A waveguide of width 4 with two bulges

x | 0 | 2 | 5 | 8 | 11 | 13 | 17 | 20 | 26 | 27
ceiling | 4 | 7 | 3 | −2 | 2 | 3 | 1 | −1 | 0 | −1
floor | 0 | 0 | −2 | −4 | −3 | −4 | −5 | −5 | −4 | −5

Two hard walls run straight between these heights, and level beyond them. Bound the eigenvalues λₙ of −∇² below the continuum.

Bounds are rounded outwards (lower ones down, upper ones up), and all levels with the potential V are rounded down. Gaps and percentages come from the printed numbers, and those over 300% keep two significant digits.

The continuum's edge is π²/16 = 0.6168503. A cross-section of width w costs at least V = π²/w², so the lowest level of −f″ + Vf is a lower bound. Trial states f(x) times the local transverse ground state instead see W = V + (π²(a² + ab + b²)/3 + (a − b)²/4)/w², where a and b are the floor's and ceiling's slopes. So every level of −f″ + Wf is an upper bound (Born–Huang).

x | w | a, b | Ww²
0 to 2 | 4 to 7 | 0, 3/2 | 7π²/4 + 9/16 = 17.83
2 to 5 | 7 to 5 | −2/3, −4/3 | 55π²/27 + 1/9 = 20.22
5 to 8 | 5 to 2 | −2/3, −5/3 | 22π²/9 + 1/4 = 24.38
8 to 11 | 2 to 5 | 1/3, 4/3 | 16π²/9 + 1/4 = 17.80
11 to 13 | 5 to 7 | −1/2, 1/2 | 13π²/12 + 1/4 = 10.94
13 to 17 | 7 to 6 | −1/4, −1/2 | 55π²/48 + 1/64 = 11.32
17 to 20 | 6 to 4 | 0, −2/3 | 31π²/27 + 1/9 = 11.44
20 to 26 | 4 | 1/6, 1/6 | 37π²/36 = 10.14
26 to 27 | 4 | −1, −1 | 2π² = 19.74

At the energy edge − κ², the solution that decays on the left starts with f′/f = κ. By Sturm, a level lies lower exactly if f has a node or ends with f′/f < −κ. In unit steps, integrate with each step's least V at κ = 0.56, and with its largest W at κ = 0.46. The integration carries unrounded values.

to x | w there | least V | f′/f | largest W | f′/f
1 | 11/2 | 0.326 | 0.375 | 1.115 | 0.755
2 | 7 | 0.201 | 0.194 | 0.590 | 0.543
3 | 19/3 | 0.201 | 0.074 | 0.504 | 0.418
4 | 17/3 | 0.246 | 0.014 | 0.630 | 0.451
5 | 5 | 0.307 | 0.018 | 0.809 | 0.578
6 | 4 | 0.395 | 0.105 | 1.523 | 0.985
7 | 3 | 0.617 | 0.356 | 2.708 | 1.487
8 | 2 | 1.097 | 0.771 | 6.094 | 2.376
9 | 3 | 1.097 | 0.869 | 4.449 | 2.017
10 | 4 | 0.617 | 0.645 | 1.977 | 1.302
11 | 5 | 0.395 | 0.451 | 1.112 | 0.911
12 | 6 | 0.274 | 0.290 | 0.438 | 0.496
13 | 7 | 0.201 | 0.142 | 0.304 | 0.258
14 | 27/4 | 0.201 | 0.032 | 0.249 | 0.073
15 | 13/2 | 0.217 | −0.056 | 0.268 | −0.066
16 | 25/4 | 0.234 | −0.135 | 0.290 | −0.199
17 | 6 | 0.253 | −0.216 | 0.315 | −0.369
18 | 16/3 | 0.274 | −0.313 | 0.402 | −0.589
19 | 14/3 | 0.347 | −0.391 | 0.525 | −1.092
20 | 4 | 0.453 | −0.395 | 0.715 | −100.0
21 | 4 | 0.617 | −0.172 | 0.634 | node
22 | 4 | 0.617 | 0.133 | 0.634 | –
23 | 4 | 0.617 | 0.373 | 0.634 | –
24 | 4 | 0.617 | 0.491 | 0.634 | –
25 | 4 | 0.617 | 0.537 | 0.634 | –
26 | 4 | 0.617 | 0.552 | 0.634 | –
27 | 4 | 0.617 | 0.557 | 1.234 | –

The first ends above −0.56 with no node, so no level is below 0.3032. The second has a node, so λ₁ ≤ 0.4053. These and finer steps give these levels, where with V only the first is a bound:

step | levels with V | with W
1 | 0.3050, 0.3712, 0.5124 | 0.3982
1/4 | 0.3204, 0.4026, 0.5430 | 0.3762
1/32 | 0.3253, 0.4134, 0.5525 | 0.3707

Cutting off a lead 1.5 widths down with a Robin wall of coefficient κ leaves a tail that costs at least its threshold minus κ². So λₙ is at least the smaller of that and the cut region's n-th level, which finite elements bound by Lehmann–Goerisch. The same functions, with tails that decay at the rate κ, give upper bounds. Binding is the edge minus the upper bound.

n | κ | lower | upper | binding/edge | gap/binding
1 | 0.5052 | 0.361525 | 0.361526 | 41.4% | 0.00039%
2 | 0.2605 | 0.548931 | 0.548939 | 11.0% | 0.012%
3 | 0.1687 | 0.588354 | 0.588359 | 4.62% | 0.018%

Neumann cuts at x = 0 and 27 leave level 4 at or above 0.7079, so exactly three levels lie below the edge. Of the binding energies of the first three, in steps of 1/32, V gives 114%, 300% and 226%, and W gives 96%, nothing and nothing.